Frustrating spins 1/2 on a polyhedron of 8 triangles and 4 quadrilaterals

All 10 sites have spin s = 1/2. H = Σ J Sᵢ·Sⱼ over 20 bonds:
J = 1 on 1–2, 1–5, 1–7, 2–3, 3–4, 3–8, 4–9, 5–6, 6–7, 6–10, 8–9, 9–10
J = x on 2–5, 2–7, 4–5, 4–8, 4–10, 5–7, 7–8, 8–10
As x rises from 0, bound the first point x* at which the ground state's total spin changes.

Bounds are rounded outwards (lower ones down, upper ones up), and the intercepts and slopes of the states' lines are rounded up. Percentages come from the printed bounds.

Write H = A + xB. For x ≤ 0, Lieb–Mattis applies to the sublattices {1,3,6,9} and {2,4,5,7,8,10}, of spins 4×1/2 = 2 and 6×1/2 = 3, so S = 1. Let E be the lowest energy with S = 1, and F that of the other 5 sectors. Certified diagonalization (<0.1 s) gives, at x = 0:
S | multiplets | energy ≥ | slope ⟨B⟩ ≤
0 | 42 | −4.246 | 0.357
1 | 90 | −4.807 | 1.570
2 | 75 | −3.564 | 1.698
3 | 35 | −1.809 | 1.747
4 | 9 | 0.499 | 2.001
The one sector left out has energy ≥ 2.999.

Split B into solvable pieces, with S(…) summing spins:
  0.5 S(2,5,7)² ≥ 0.5×(1/2)×(3/2) = 0.375; likewise S(4,8,10)²
  S₄·S₅ ≥ −(1/2)×(1/2 + 1) = −0.75; likewise S₇·S₈
Subtract the squares' s(s+1) terms, 3×0.75 = 2.25. So B ≥ 2×0.375 − 2×0.75 − 2.25 = −3. By Weyl, F ≥ −4.246 − 3x while E's state at x = 0 gives E ≤ −4.806 + 1.57x, so x* ≥ 0.56/4.57 ≥ 0.122.

E and F are concave, so they lie above their chords and below their states' lines ⟨A⟩ + x⟨B⟩. The spin holds while one of E's lines is under F's chords, and has changed once one of F's lines is under E's chords. A coarse scan first finds the spin changed at x = 0.5, so start there.
x = 0.5: E ≥ −4.171 with line −4.543 + 0.747x, and F ≥ −4.539 (S = 0) with line −4.064 − 0.946x.
  −4.806 + 1.57x minus F's chord is −0.56 at 0 and 0.518 at 0.5, so x* ≥ 0.5×0.56/1.078 ≥ 0.259.
  −4.064 − 0.946x minus E's chord is 0.743 at 0 and −0.366 at 0.5, so x* ≤ 0.5×0.743/1.109 ≤ 0.335.
x = 0.3: E ≥ −4.377 with line −4.751 + 1.25x, and F ≥ −4.372 (S = 0) with line −4.154 − 0.721x.
  [0, 0.3] is safe: at worst, at 0.3, −4.376 < −4.372.
  −4.751 + 1.25x minus F's chord is −0.004 at 0.3 and 0.413 at 0.5, so x* ≥ 0.3 + 0.2×0.004/0.417 ≥ 0.3019.
  −4.154 − 0.721x minus E's chord is 0.0067 at 0.3 and −0.3435 at 0.5, so x* ≤ 0.3 + 0.2×0.0067/0.3502 ≤ 0.3039.
x = 0.305: E ≥ −4.3701 with line −4.7485 + 1.2411x, and F ≥ −4.3751 (S = 0) with line −4.1531 − 0.7275x.
  −4.7485 + 1.2411x minus F's chord is −0.00417 at 0.3 and 0.0051355 at 0.305, so x* ≥ 0.3 + 0.005×0.00417/0.0093055 ≥ 0.3022.
  −4.1531 − 0.7275x minus E's chord is 0.00565 at 0.3 and −0.0048875 at 0.305, so x* ≤ 0.3 + 0.005×0.00565/0.0105375 ≤ 0.3027.

So 0.3022 ≤ x* ≤ 0.3027. The width is 0.17% of the lower end, and Weyl's bound reached 40% of that end. To first order in x, S = 0 would cross at (−4.246 + 4.807)/(1.57 − 0.357) ≈ 0.462. Classical spins start to cant near 0.195. Further diagonalization finds a ground state with S = 0 at x = 0.304, 0.5, 1, 1.5, 2, 3, 5 and 10.